Electron capture from hydrogen (n = 1) into F⁸⁺ (n = 7)

An electron in ℝ³ has H = −½Δ − 9/r_A − 1/r_B in atomic units, with A and B fixed R apart. In ξ = (r_A+r_B)/R and η = (r_B−r_A)/R, the level 7iσ of FH⁹⁺ has axial angular momentum m = 0, no node in ξ and 6 nodes in η, and 8kσ has one more in η (the names are those of the united atom). How close do their energies E come for 18 ≤ R ≤ 30?

Bounds are rounded outwards (lower ones down, upper ones up). Percentages and the tables' bounds on the gap come from the printed numbers.

A's n = 7 parabolic state with n₁ = 0, n₂ = 6 has E ≈ −81/98 − 1/R − 7/R² − 1372/(27R³), and B's n = 1 state with n₂ = 0 has E ≈ −1/2 − 9/R. To order 1/R these uncertified curves meet at 8/(16/49) = 24.5, and with all their terms at 23.3. Their combinations have 6 + 0 = 6 or 7 nodes in η.

With E = −2p²/R², 2r_Ar_B(H−E) is the sum of X = −∂(ξ²−1)∂ + p²(ξ²−1) − 10Rξ on ξ > 1 and Y = −∂(1−η²)∂ + p²(1−η²) − 8Rη on |η| < 1. Both levels use X's lowest eigenvalue α, with Y's seventh or eighth β. Those never coincide, so 7iσ and 8kσ can't cross. As α + β grows with p and vanishes at a level, the level is above a trial energy exactly when α + β > 0 there. On Laguerre and Legendre series, X and Y are diagonal plus a sum of squares. Dropping the squares beyond a cut gives exact floors under α and β, and zeroing the coefficients beyond it gives ceilings.
At R = 23.182 and p = 15.4545, 7iσ has α ≤ −208.247 and β ≤ 208.243, so α + β ≤ −0.004, and 8kσ has α ≥ −208.2477 and β ≥ 208.2486, so α + β ≥ 0.0009. In Y, 238.8(1−η²) − 185.5η crests at η = −0.39 with the value 274.8, 66.6 above 7iσ's β ≈ 208.2, so the electron has to tunnel from B to A.

At 23.182, cuts at N Laguerre and L Legendre terms give:
N | L | 7iσ | 8kσ | apart by at least | time
2 | 21 | [−0.925, −0.888] | [−0.909, −0.879] | overlap | 20 ms
2 | 24 | [−0.909, −0.888] | [−0.896, −0.888] | overlap | 20 ms
3 | 24 | [−0.8900, −0.8888] | [−0.8890, −0.8886] | overlap | 20 ms
3 | 27 | [−0.888987, −0.888911] | [−0.888906, −0.888853] | 0.000005 | 30 ms
4 | 27 | [−0.8889199, −0.8889138] | [−0.8888614, −0.8888565] | 0.0000524 | 20 ms
4 | 30 | [−0.8889150, −0.8889146] | [−0.8888576, −0.8888573] | 0.000057 | 20 ms

From 18 to 30 the two trade places. The last column has each one's probability (uncertified) of being on B's side of the crest in Y's potential.
R | 7iσ | 8kσ | gap ≤ | on B
18 | [−1.002, −1.001] | [−0.920, −0.919] | 0.083 | >0.99, <0.01
23.17 | [−0.88910, −0.88909] | [−0.88893, −0.88892] | 0.00018 | 0.97, 0.03
23.178 | [−0.888966, −0.888965] | [−0.888891, −0.888890] | 7.6×10⁻⁵ | 0.82, 0.18
23.182 | [−0.88891472, −0.88891471] | [−0.88885734, −0.88885733] | 5.74×10⁻⁵ | 0.47, 0.53
23.185 | [−0.888891, −0.888890] | [−0.888820, −0.888819] | 7.2×10⁻⁵ | 0.20, 0.80
23.19 | [−0.88887, −0.88886] | [−0.88875, −0.88874] | 0.00013 | 0.06, 0.94
30 | [−0.871, −0.870] | [−0.801, −0.800] | 0.071 | <0.01, >0.99

A table says nothing between its rows, but the product RE falls as R grows, by the virial theorem. So on a stretch [x, y] the gap is at least (y × 8kσ's floor at y − x × 7iσ's ceiling at x)/y. For instance,
on [28, 30], (28×0.874 − 30×0.801)/30 ≥ 0.0147;
on [26.6, 28], (26.6×0.877 − 28×0.822)/28 ≥ 0.0111;
on [25.6, 26.6], (25.6×0.88 − 26.6×0.839)/26.6 ≥ 0.00791;
on [23.18232, 23.18312], (23.18232×0.888911 − 23.18312×0.888845)/23.18312 ≥ 3.53×10⁻⁵;
on [23.18155, 23.18232], (23.18155×0.888919 − 23.18232×0.888854)/23.18232 ≥ 3.54×10⁻⁵;
on [23.18076, 23.18155], (23.18076×0.888928 − 23.18155×0.888863)/23.18155 ≥ 3.47×10⁻⁵;
on [18.8, 20.2], (18.8×0.98 − 20.2×0.904)/20.2 ≥ 0.00807;
on [18, 18.8], (18×1.001 − 18.8×0.914)/18.8 ≥ 0.0444.
51 stretches prove a gap of at least 3.00×10⁻⁵, 81 stretches (2.2 s) prove 5.30×10⁻⁵, and 142 stretches (3.8 s) prove 5.65×10⁻⁵. So the least gap is in [5.65×10⁻⁵, 5.74×10⁻⁵], which fixes it to 1.6%; its top end is 0.011% of hydrogen's n = 1 binding energy.

The slopes of the two series differ by 8/R² − 14/R³ − 152/R⁴ = 0.0132 at R = 23.2. With that, Landau–Zener theory (no bound) gives even odds of capture in one passage at the radial speed π(5.74×10⁻⁵)²/(2 ln 2 × 0.0132) = 5.7×10⁻⁷.